Covering a molecule with small reduced density matrices: 8 electrons in 6 orbitals of triazene with its N1–N2 bond stretched to 1.95 Å

Triazene (H₃N₃, SMILES NN=N, with its heavy atoms numbered from the left), with its N1–N2 bond stretched from 1.32 to 1.95 Å. Bond lengths in Å: N1–H4 1.02. We keep 8 electrons in 6 localized RHF/6-31G* orbitals, and freeze the other 16. Filled in the mean field: 1 = sp(N2), 2 = σ(N1–N2), 3 = σ(N1–H4), 4 = p(N1). Empty: 5 = σ*(N1–N2), 6 = σ*(N1–H4).

H = Σ h_pq E_pq + ½ Σ (pq|rs)(E_pq E_rs − δ_qr E_ps), where E_pq = a_p†a_q + b_p†b_q, and a and b annihilate up and down electrons. Our bounds are for this finite model, defined by these rounded integrals, with h_pq = h_qp, (pq|rs) = (qp|rs) = (rs|pq) and all others zero. Repulsion integrals under 10 were replaced by their mean field. All energies are in millihartree.
h11 = −3314, h22 = −3591, h33 = −3883, h44 = −3445, h55 = −3191, h66 = −2738, h12 = −214, h13 = −5, h15 = 199, h16 = −2, h23 = −167, h25 = −281, h26 = 66, h35 = −65, h36 = −520, h56 = 25
(11|11) = 799, (11|22) = 429, (11|33) = 219, (11|44) = 254, (11|55) = 525, (11|66) = 212, (22|22) = 545, (22|33) = 422, (22|44) = 460, (22|55) = 521, (22|66) = 393, (33|33) = 760, (33|44) = 552, (33|55) = 377, (33|66) = 674, (44|44) = 630, (44|55) = 411, (44|66) = 504, (55|55) = 566, (55|66) = 354, (66|66) = 665
(12|12) = 34, (15|15) = 59, (23|23) = 30, (24|24) = 29, (25|25) = 177, (26|26) = 23, (34|34) = 57, (35|35) = 23, (36|36) = 161, (45|45) = 18, (46|46) = 24, (56|56) = 18
(11|16) = 24, (11|23) = 11, (11|25) = −167, (11|26) = −27, (11|35) = 21, (11|36) = 27, (11|56) = 11, (22|12) = 35, (22|15) = −43, (22|23) = 40, (22|25) = 33, (22|26) = −20, (22|35) = 30, (22|36) = 84, (22|56) = −10, (33|12) = 10, (33|15) = −27, (33|16) = −11, (33|25) = 143, (33|26) = 30, (33|35) = −13, (33|36) = 66, (33|56) = −11, (44|12) = 17, (44|15) = −30, (44|23) = 22, (44|25) = 149, (44|26) = −13, (44|36) = 130, (44|56) = −30, (55|12) = 22, (55|15) = −28, (55|23) = 28, (55|25) = −39, (55|26) = −24, (55|35) = 25, (55|36) = 81, (66|15) = −24, (66|16) = −11, (66|23) = −18, (66|25) = 131, (66|26) = 27, (66|35) = −16, (66|36) = 18, (66|56) = −15
(12|15) = −43, (16|25) = −10, (23|25) = 13, (23|35) = 25, (23|36) = 26, (24|34) = 19, (24|45) = 21, (25|36) = 51, (25|56) = −21, (26|36) = −26, (26|56) = 16, (34|45) = 11, (34|46) = 30, (35|36) = 10, (35|56) = 12, (36|56) = −20

We want to raise a lower bound on the energy E of the lowest singlet by treating small clusters of orbitals exactly. Which clusters should they be, and how much does it matter that they agree where they overlap? The variational 2-RDM (two-electron reduced density matrix) lower bound, or bootstrap, is a semidefinite program. Its unknowns are the one- and two-body moments (expectation values), and it minimizes ⟨H⟩ under conditions that the true state meets. The moments that it finds, the minimizer, need not be those of any state. They can be taken real, and averaged over spin rotations and the changes of orbitals' signs that leave H unchanged. We start with the sum rules ⟨N⟩ = 8, ⟨E_pq N⟩ = 8⟨E_pq⟩ and ⟨S²⟩ = 0, and with ⟨O†O⟩ ≥ 0 for every O that removes two electrons (the P condition), adds two (Q) or moves one (G). At each step we try several further conditions, and keep the cheapest that gains at least two thirds as much as the best.

For orbital 1, say, α1 = a1†a1, β1 = b1†b1, α1′ = 1 − α1, n1 = E11, m1 = 2 − n1, S1 is its spin, and z1 and s1 project on zero and single occupation. A configuration lists the number of electrons in each orbital. The upper bound comes from a trial state, here the lowest singlet eigenvector, at −16748.374. Its main configurations, with their weights rounded down, are 222200 94.1%, 202220 4.3%, 220202 0.63%, 112220 0.22%, 022220 0.17%, 211211 0.17%. Numbers are computed in floating point unless they are called proved. Proved bounds are rounded outwards. Unproved energies and gains can be off by 1 in their last digit, as we round them so that they add up. Working uses the printed numbers, an expectation value given without working uses the unrounded moments, and a 0 may be a small number rounded.

Step 1. P, Q and G give −16749.578, which leaves a gap of 1.204. We show a few of the moments, rounded, in units of 10⁻⁴. We mostly pick ones that differ a lot from the trial state's, or that a test below depends on.
moment | meaning | trial state | minimizer
m1n6 | holes in sp(N2) times electrons in σ*(N1–H4) | 4 | 41
m3n5 | holes in σ(N1–H4) times electrons in σ*(N1–N2) | 43 | 92
m3n6 | holes in σ(N1–H4) times electrons in σ*(N1–H4) | 302 | 325
n5n6 | electrons in σ*(N1–N2) times electrons in σ*(N1–H4) | 40 | 106
E32² | a pair from σ(N1–N2) to σ(N1–H4) | 52 | 128
E53² | a pair from σ(N1–H4) to σ*(N1–N2) | −158 | −442
E52E63 | electrons from σ(N1–N2) to σ*(N1–N2) and from σ(N1–H4) to σ*(N1–H4) | −815 | −910
Against the trial state, the minimizer changes the terms of H that move no electrons by +1.66. Among the others, it saves most on moving two electrons from σ(N1–N2) and σ(N1–H4) to σ*(N1–N2) and σ*(N1–H4) (−0.97), then a pair from σ(N1–H4) to σ*(N1–N2) (−0.65), then an electron from σ(N1–N2) to σ*(N1–N2) (−0.52).

Erdahl's T1 condition is ⟨O†O + OO†⟩ ≥ 0 for any sum O of products of three annihilators. The three-body terms cancel. T2 is like T1, but for products of a creator followed by two annihilators. The negative eigenvalues of the whole T1 matrix, over spin orbitals, add up to −157 in those units, with most weight on products of the orbitals 236 (15%), 255 (12%), 366 (12%) and 336 (10%). Those of T2 add up to −1132, led by 5†36 (8%), 2†36 (5%), 6†36 (4%) and 6†56 (4%).

To find the numbered tests, we scan thousands of simple inequalities at the minimizer, and pick a few that it breaks, favouring short ones with a large estimated gain.

(1) This tests the amplitude for moving a pair from σ(N1–N2) to σ(N1–H4) with the T1 operators u = a3b3a6, v = b2a3a6 and w = a2b2a6, writing (u,v) for ⟨u†v + vu†⟩.
(u,u) = ⟨α3β3α6 + α3′β3′α6′⟩ = ⟨½ n6 + z3 − ½ m3n6⟩ = ½(189) + 75 − ½(325) = 7
(v,v) = ⟨β2α3α6 + β2′α3′α6′⟩ = ⟨½ n6 + ¼ m2m3 − ¼ m2n6 − ¼ m3n6 − ⅓ S2·S3 − ⅓ S2·S6 + ⅓ S3·S6⟩ = ½(189) + ¼(50) − ¼(76) − ¼(325) − ⅓(−4) − ⅓(1) + ⅓(−12) = 3.75
(w,w) = ⟨α2β2α6 + α2′β2′α6′⟩ = ⟨½ n6 + z2 − ½ m2n6⟩ = ½(189) + 442 − ½(76) = 498.5
(u,v) = ⟨b3†b2α3′ − b3†b2α6⟩ = ⟨½ m3E32 − ⅓ E32n6 − ⅙ E62E36⟩ = ½(27) − ⅓(63) − ⅙(−30) = −2.5
(u,w) = ⟨a3†b3†b2a2⟩ = ⟨½ E32²⟩ = ½(128) = 64
(v,w) = ⟨a3†a2β2′ − a3†a2α6⟩ = ⟨½ E32m2 − ⅙ E32n6 + ⅙ E62E36⟩ = ½(43) − ⅙(63) + ⅙(−30) = 6
For O = 8u + 4v − w, (O,O) = 64(7) + 16(3.75) + 498.5 + 64(−2.5) − 16(64) − 8(6) = −225.5, which is impossible. The trial state gives 516.

We can ask that a few orbitals have a positive reduced density matrix, with only the electron numbers and spins that the other orbitals can complete. Its higher moments are new unknowns, shared with any other condition on those orbitals.
A condition's cost is its number of Lagrange multipliers: one for an equation or inequality, and r(r + 1)/2 for each spin block with r rows, which makes 2034 for P, Q and G. Its least eigenvalue is that of its matrix at the current minimizer, in the moments' units, with a row for each distinct product of operators. Its gain is the rise in the bound when we add it and solve again. A density matrix has a row for each allowed state. Higher moments are chosen to make the least eigenvalue as large as possible, even where kept conditions share them.
We rank the small sets of orbitals by an estimate of their gain, and try the leading ones and a few others.
condition | cost | least eigenvalue | gain
density matrix of {2,3,4} | 91 | −0.18 | 0.038
density matrix of {2,3,6} | 91 | −1.1 | 0.226
density matrix of {3,4,6} | 91 | −0.34 | 0.055
density matrix of {3,5,6} | 91 | −1.4 | 0.218
We keep the density matrix of {2,3,6}, and the gap falls to 0.978.

T2′ extends T2 by letting each of its two squares add its own single annihilators, on any of the same orbitals, to O. Braces limit O to some orbitals. Doublet or quartet limits O to that spin.
How much of that density matrix was needed? Each of these follows from it, and is tried in its place.
condition | cost | least eigenvalue | gain | part of its gain
T1 on {2,3,6} | 37 | −4.1 | 0.047 | 21%
quartet T2 on {2,3,6} | 45 | −4.7 | 0.041 | 18%
density matrices of {2,3}, {2,6} and {3,6} | 45 | 0.40 | 0.000 | 0%
T2′ on {2,3,6} | 606 | −7.9 | 0.144 | 64%
T1 on {2,3,6} plus T2′ on {2,3,6} | 643 | – | 0.144 | 64%

Step 2. The unit is now 10⁻⁵.
moment | meaning | trial state | minimizer
z4 | p(N1) empty | 48 | 104
m1n6 | holes in sp(N2) times electrons in σ*(N1–H4) | 37 | 405
n5n6 | electrons in σ*(N1–N2) times electrons in σ*(N1–H4) | 396 | 977
S4·S5 | spin correlation of p(N1) and σ*(N1–N2) | 0 | −34
E52E63 | electrons from σ(N1–N2) to σ*(N1–N2) and from σ(N1–H4) to σ*(N1–H4) | −8153 | −9000

(2) The spin of σ*(N1–N2) can couple to p(N1) only while that holds one electron, and S4·S5 is −¾ in a singlet and ¼ in a triplet. So S4·S5 ≥ −¾ s4.
⟨¾ s4 + S4·S5⟩ = ¾(32) + (−34) = −10, which is impossible. The trial state gives 0.

An independent density matrix keeps its higher moments to itself, which matters only if it has two or more orbitals in common with another.
condition | cost | least eigenvalue | gain if independent | gain
density matrix of {4,5} | 15 | −1.7 | – | 0.003
density matrix of {2,4,5} | 91 | −1.5 | – | 0.014
density matrix of {3,4,6} | 91 | −2.1 | 0.020 | 0.021
density matrix of {3,5,6} | 91 | −7.1 | 0.061 | 0.111
density matrix of {4,5,6} | 91 | −4.8 | – | 0.097
We keep the density matrix of {3,5,6}, and the gap falls to 0.867.

Step 3.
moment | meaning | trial state | minimizer
z4 | p(N1) empty | 48 | 97
m1n6 | holes in sp(N2) times electrons in σ*(N1–H4) | 37 | 379
n5n6 | electrons in σ*(N1–N2) times electrons in σ*(N1–H4) | 396 | 943
S4·S5 | spin correlation of p(N1) and σ*(N1–N2) | 0 | −41
E62E53 | electrons from σ(N1–N2) to σ*(N1–H4) and from σ(N1–H4) to σ*(N1–N2) | 4712 | 5956

The negative eigenvalues of T1 add up to −863, led by 236 (14%), 255 (13%), 155 (8%) and 256 (8%). Those of T2 add up to −7323, led by 5†36 (5%), 2†16 (5%), 1†23 (4%) and 6†56 (4%).

(3) W = S4·S5 − S3·S4 vanishes unless p(N1) has an unpaired electron. If only orbital 5 has one too, W ≥ −¾, and if only 3 has, W ≥ −¼. If both have, W is 0 in the quartet and ±½√3 in the doublets. So, rounding down, W ≥ −⅞ s4.
⟨⅞ s4 + S4·S5 − S3·S4⟩ = ⅞(38) + (−41) − 8 = −15.75, which is impossible. The trial state gives 0.

condition | cost | least eigenvalue | gain if independent | gain
density matrix of {1,4,6} | 91 | −0.46 | – | 0.000
density matrix of {2,4,5} | 91 | −1.5 | – | 0.016
density matrix of {3,4,5} | 91 | −1.5 | 0.029 | 0.053
density matrix of {3,4,6} | 91 | −1.6 | 0.016 | 0.018
density matrix of {4,5,6} | 91 | −3.6 | 0.076 | 0.077
We keep the density matrix of {4,5,6}, and the gap falls to 0.790.

In one more step we solve with 4 conditions, but the one that we would keep narrows the gap by only 3%. We stop without it.

These three additions cost 273. Leaving out each addition in turn would lose 0.158, 0.091 and 0.077. For comparison, P, Q and G would leave 0.652 with the density matrices of all triples at a cost of 1820, or 0.499 with all of T1 at a cost of 2695, or 0.007 with all of T2′ at a cost of 30201.

For the conditions that we kept, the Lagrange multipliers write H as a constant plus terms with nonnegative expectation values (a sum-of-squares certificate, too long to print). Rounding them and the trial state, checking in exact arithmetic and rounding the result outwards proves −16749.165 ≤ E ≤ −16748.374.
Evaluating the certificate in the trial state shows where the remaining gap is, rounded so as to add up: 0.047 in P, 0.124 in Q, 0.503 in G, 0.022 in the density matrix of {2,3,6}, 0.065 in the density matrix of {3,5,6} and 0.029 in the density matrix of {4,5,6}.